Weighted cluster bounds for the extended Hubbard model on the zigzag ladder at n = 5/6

Spin-½ electrons move on an infinite one-dimensional lattice. The bonds are of two types:
  α (first neighbours): j–(j+1), with t = 1, V = 1
  β (second neighbours): j–(j+2), with t = 0.3, V = 0.3
Each site has four bonds.

  H = Σ_bonds [−t T_ij + V n_i n_j] + Σ_sites U d_i,

with T_ij = Σ_σ (c†_iσ c_jσ + h.c.), n_i = n_i↑ + n_i↓ and d_i = n_i↑ n_i↓. Here U = 6. There are n = 5/6 electrons per site, and e is the ground-state energy per site. How well do clusters of 2 to 8 sites bound e from below?

Bounds are rounded outwards (lower ones down, upper ones up), and levels are rounded down unless marked “about”. Unless stated otherwise, gaps and percentages come from the printed numbers.

Single bonds. Sharing each site's terms equally among its bonds writes H − μ Σ n_i, with μ = 1.4, as a sum of two-site operators h.
  α, 1 per cell: h = −T_12 + n_1 n_2 + 1.5(d_1 + d_2) − 0.35(n_1 + n_2). Its covalent and even ionic singlets form [[0.3, −2], [−2, 0.8]]. With N = 0 to 4 electrons the lowest levels are 0, −1.35, 0.55 − 0.25√65 ≥ −1.4656, 1.45 and 5.6.
  β, 1 per cell: h = −0.3 T_12 + 0.3 n_1 n_2 + 1.5(d_1 + d_2) − 0.35(n_1 + n_2). Its covalent and even ionic singlets form [[−0.4, −0.6], [−0.6, 0.8]]. The levels are 0, −0.65, 0.2 − 0.6√2 ≥ −0.6486, 0.75 and 2.8.
A cell has ⟨Σ n_i⟩ = 5/6, so e ≥ −1.4656 − 0.65 + 1.4 × 5/6 ≥ −0.9490.

Upper bounds come from trial states. Uncorrelated sites, filled at random so as to minimize just the on-site terms, have energy 65/72. A Hartree–Fock state in a tripled cell (local spins up to 0.33, hardly any net spin) gives e ≤ 0.3022. Matrix-product states of bond dimension 16, 40 and 100 give e ≤ 0.0997, 0.0938 and 0.0927. A gap is the distance from a lower bound to 0.0927, relative to the energy 65/72 − 0.0927 ≈ 0.8101 gained over the uncorrelated sites.

Anderson's clusters. Averaging a ground state over the lattice's symmetries keeps its energy and gives equivalent terms equal means. So if a cluster operator h has the same total coefficient, for each type of term, as one cell of H − μ Σ n_i, then e − (5/6)μ = ⟨h⟩, which is at least the lowest level λ of h over all sectors of particle number and Sᶻ. Each bound has its own best μ, and a cluster's means refer to a mixture of the lowest states of h with the right density. The table gives the lower bound on e when each total is shared equally, and when the shares are optimized.
row | sites | shape | bonds | largest sector | equal weights | optimized | gap | seconds
(a) | 0 1 2 | triangle | 2α 1β | 9 | −0.2089 | −0.1967 | 36% | <0.1
(b) | 0 1 2 3 | two triangles | 3α 2β | 36 | −0.1310 | −0.0408 | 16% | 0.1
(c) | 0 1 2 3 4 | three triangles | 4α 3β | 100 | −0.1401 | −0.0135 | 13% | 0.2
(d) | 0 1 2 3 4 5 | four triangles | 5α 4β | 400 | −0.0947 | 0.0243 | 8.4% | 0.6
(e) | 0 1 2 3 4 5 6 | five triangles | 6α 5β | 1225 | −0.0668 | 0.0384 | 6.7% | 2
(f) | 0 1 2 3 4 5 6 7 | six triangles | 7α 6β | 4900 | −0.0331 | 0.0541 | 4.8% | 11
With equal weights (c) loses to some smaller cluster. Optimized, (c) with 5 sites beats every equal-weight row.

Number the sites as listed, from 1. Row (a) has bonds α 12 23, β 13. Its optimized weights, at μ = 4.59, round to
  h = −(T_12 + T_23)/2 − 0.3 T_13 + 3.32(d_1 + d_3)/2 + 2.68 d_2 + (n_1 n_2 + n_2 n_3)/2 + 0.3 n_1 n_3 − 2.73(n_1 + n_3)/2 − 1.86 n_2.
With 0, 1, 2, … electrons the lowest levels are about 0.00, −2.48, −4.022, −4.021, −2.86, −1.12, 2.02. The proved minimum gives e ≥ −4.0222 + 4.59 × 5/6 = −0.1972. A separate certificate, not shown, has less rounded coefficients, and its own minimum over all particle numbers gives −0.1967.

Row (c) has bonds α 12 23 34 45, β 13 24 35. Its optimized weights, at μ = 4.31, round to
  h = −0.41(T_12 + T_45)/2 − 0.59(T_23 + T_34)/2 − 0.12(T_13 + T_35)/2 − 0.18 T_24 + 0.81(d_1 + d_5)/2 + 3.19(d_2 + d_4)/2 + 2 d_3 + 0.03(n_1 n_2 + n_4 n_5)/2 + 0.97(n_2 n_3 + n_3 n_4)/2 + 0.08(n_1 n_3 + n_3 n_5)/2 + 0.22 n_2 n_4 − 0.43(n_1 + n_5)/2 − 2.27(n_2 + n_4)/2 − 1.61 n_3.
The levels are about 0.00, −1.93, −3.07, −3.40, −3.605, −3.607, −3.35, −2.93, −1.77, −0.09, 2.58. The proved minimum gives e ≥ −3.6072 + 4.31 × 5/6 ≥ −0.0156. A separate certificate with less rounded coefficients gives −0.0135.

Row (d) has bonds α 12 23 34 45 56, β 13 24 35 46. Its optimized weights, at μ = 3.88, round to
  h = −0.31(T_12 + T_56)/2 − 0.45(T_23 + T_45)/2 − 0.24 T_34 − 0.08(T_13 + T_46)/2 − 0.22(T_24 + T_35)/2 + 0.27(d_1 + d_6)/2 + 2.26(d_2 + d_5)/2 + 3.47(d_3 + d_4)/2 − 0.32(n_1 n_2 + n_5 n_6)/2 + 0.72(n_2 n_3 + n_4 n_5)/2 + 0.6 n_3 n_4 − 0.13(n_1 n_3 + n_4 n_6)/2 + 0.43(n_2 n_4 + n_3 n_5)/2 + 0.35(n_1 + n_6)/2 − 1.3(n_2 + n_5)/2 − 2.93(n_3 + n_4)/2.
The levels are about 0.00, −1.81, −2.84, −3.09, −3.206, −3.209, −3.178, −3.02, −2.86, −2.08, −1.18, 0.70, 3.44. The proved minimum gives e ≥ −3.2091 + 3.88 × 5/6 ≥ 0.0242. Keeping more decimals of the minimum gives 0.0243.

Row (e) has bonds α 12 23 34 45 56 67, β 13 24 35 46 57. In its certificate, at μ = 3.71, h is the sum over rows of the coefficient times the average of the operators.
operators | equal share | mean at equal shares (uncertified) | optimized coefficient, rounded
T_ij on α bonds, total −1:
  T_12, T_67 | 1/3 | 1.24 | −0.15
  T_23, T_56 | 1/3 | 0.87 | −0.37
  T_34, T_45 | 1/3 | 1.11 | −0.48
T_ij on β bonds, total −0.3:
  T_13, T_57 | 2/5 | 0.38 | −0.06
  T_24, T_46 | 2/5 | 0.23 | −0.15
  T_35 | 1/5 | 0.61 | −0.09
d_i, total 6:
  d_1, d_7 | 2/7 | 0.08 | 0.28
  d_2, d_6 | 2/7 | 0.06 | 1.44
  d_3, d_5 | 2/7 | 0.05 | 2.67
  d_4 | 1/7 | 0.07 | 1.61
n_i n_j on α bonds, total 1:
  n_1 n_2, n_6 n_7 | 1/3 | 0.71 | 0.03
  n_2 n_3, n_5 n_6 | 1/3 | 0.50 | 0.3
  n_3 n_4, n_4 n_5 | 1/3 | 0.43 | 0.67
n_i n_j on β bonds, total 0.3:
  n_1 n_3, n_5 n_7 | 2/5 | 0.67 | 0.01
  n_2 n_4, n_4 n_6 | 2/5 | 0.65 | 0.16
  n_3 n_5 | 1/5 | 0.44 | 0.13
n_i, total −3.71:
  n_1, n_7 | 2/7 | 0.98 | −0.04
  n_2, n_6 | 2/7 | 0.84 | −0.75
  n_3, n_5 | 2/7 | 0.70 | −1.77
  n_4 | 1/7 | 0.79 | −1.15
The levels are about 0.00, −1.45, −2.38, −2.79, −3.023, −3.055, −3.053, −2.97, −2.81, −2.61, −1.99, −1.28, −0.05, 1.49, 3.78. The proved minimum gives e ≥ −3.0555 + 3.71 × 5/6 ≥ 0.0361. A separate certificate with less rounded coefficients gives 0.0384. Equal weights let ⟨T_35⟩ exceed ⟨T_24⟩ by 0.38, and the optimum brings both to about 0.32.

Reweighting (e) gains 0.1052, or 66% of its gap at equal weights. By the unrounded bounds of separate runs, reweighting only n_i gives 50% of that gain, only n_i n_j gives 43%, only T_ij gives 11% and only d_i gives 3%. Reweighting all but n_i gives 90%, all but n_i n_j gives 98%, all but T_ij gives 83% and all but d_i gives 64%.

The gap 0.0543 of (e) splits among the terms of H by the difference of their uncertified means:
term | coefficient per site | mean in the bound | in the best trial state | part of the gap
T_ij on α bonds | −1 | 1.0293 | 0.9831 | 0.046
T_ij on β bonds | −0.3 | 0.3239 | 0.2789 | 0.014
d_i | 6 | 0.0606 | 0.0583 | −0.014
n_i n_j on α bonds | 1 | 0.5988 | 0.6058 | 0.007
n_i n_j on β bonds | 0.3 | 0.6762 | 0.6796 | 0.001

Result: 0.0541 ≤ e ≤ 0.0927, a gap of 4.8%. The lower bound comes from row (f), by a separate certificate that is not shown. The best mean-field energy found, 0.3022, is too high by 0.2095 to 0.2481.